Stretching zero-point energy of FSN

Consider the 2 bonds of FSN, leaving out all other motion: 1 is S–F (1.668 Å, a = 1.82 Å⁻¹); 2 is N–S (1.440 Å, a = 2.12 Å⁻¹). With Δrᵢ a bond's extension and aᵢ its Morse parameter, let xᵢ = aᵢΔrᵢ ∈ ℝ, pᵢ = −i∂/∂xᵢ and yᵢ = 1 − exp(−xᵢ). Wilson's kinetic matrix and B3LYP/def2-TZVPP force constants, rounded and without couplings under 0.4%, give symmetric matrices g and f. In cm⁻¹, H = p·gp + y·fy, with

p·gp = 4.69p₁² + 7.78p₂² − 1.8p₁p₂,
y·fy = 21300y₁² + 65100y₂² + 3700y₁y₂.

Bound its lowest eigenvalue E. All claims are about this model, not about experiment.

Bounds, including any figure marked "at least" or "at most", are rounded outwards (lower ones down, upper ones up); within lower bounds, ε and d·η/2 are rounded up, and the bonds' energies down, while the full N is shrunk slightly. The percentages below come from the printed numbers.

Uncoupled, each bond would be a Morse oscillator with energy √(gᵢᵢfᵢᵢ) − gᵢᵢ/4, in all 314.892 + 709.728 = 1024.620. Since |2gᵢⱼpᵢpⱼ| ≤ ε(gᵢᵢpᵢ² + gⱼⱼpⱼ²) for ε = |gᵢⱼ|/√(gᵢᵢgⱼⱼ), and likewise for f, paying for the cross terms leaves the shares (0.851, 0.851) of the gᵢᵢ and (0.95, 0.95) of the fᵢᵢ. So E ≥ 283.18 + 638.23 = 921.41, and with one quantum in bond 1 the next level is at least 1481.8.

Completing a square with any vector field F(x) gives p·gp ≥ div F − F·g⁻¹F. Take F = N(y − η) for a matrix N with diagonal d, so that div F = Σdᵢ(1 − yᵢ), and put η = f⁻¹d/2. What remains is a quadratic form, and

E ≥ tr N − d·η/2 whenever f − Nᵀg⁻¹N ⪰ 0.

For N = diag(290.9, 684.3) that matrix has the pivots 2850, 12.3, and E ≥ 975.2 − 2.67. The choice N = √(gf) makes the matrix vanish. Its trace is half the sum of the harmonic frequencies 625.0, 1421.8, which before their rounding is at least 1023.3981. It has d = (313.06, 710.34) and η = (0.00689, 0.00526), whose unrounded values give d·η/2 ≤ 2.9470. A rounded version that passes the test exactly is N = [313.05, −48.77; −4.67, 710.34], which gives 1020.443.

From above, take the product of exp(−bᵢ(1 − mᵢ)xᵢ + bᵢyᵢ), with b = (67.39, 91.47) and means ⟨y⟩ = m = (0.00696, 0.00527). Its energy is 510.87 (kinetic) + 510.91 (variances) + 2.98 (m·fm). Ritz's method multiplies it by polynomials in y. Each distance below is to the best opposite bound, 1020.459973 or 1020.460019, relative to the anharmonic correction 2.9470.

method | bound | distance | time
N diagonal | ≥ 972.53 | 1630% | 30 ms
N full (4 entries) | ≥ 1020.4511 | 0.30% | 2 ms
degree 0 (1 function) | ≤ 1024.8 | 147% | 10 ms
degree 2 (6 functions) | ≤ 1020.497 | 1.3% | 10 ms
degree 4 (15 functions) | ≤ 1020.46045 | 0.016% | 10 ms
degree 6 (28 functions) | ≤ 1020.460019 | 0.0016% | 10 ms

Temple's inequality, with the variance 0.02062 at degree 6 and the next level's bound 1481.8, gives E ≥ 1020.459973. That beats the full N. So 1020.459973 ≤ E ≤ 1020.460019 for FSN, and the uncoupled value is too high by at least 4.1.

Relative to the diagonal, bonds 1 and 2 are coupled by −0.149 in g and 0.050 in f, and their y's have correlation −0.092 in the Ritz state. Ignoring it costs at most 48 from below (N diagonal) and at most 4.4 from above (a product).

Gaps and ratios use the printed bounds unless stated. Intermediate decimals and uncertified values are each rounded from full precision. The final lower bound is from Temple's inequality. The rounded N that is printed proves less.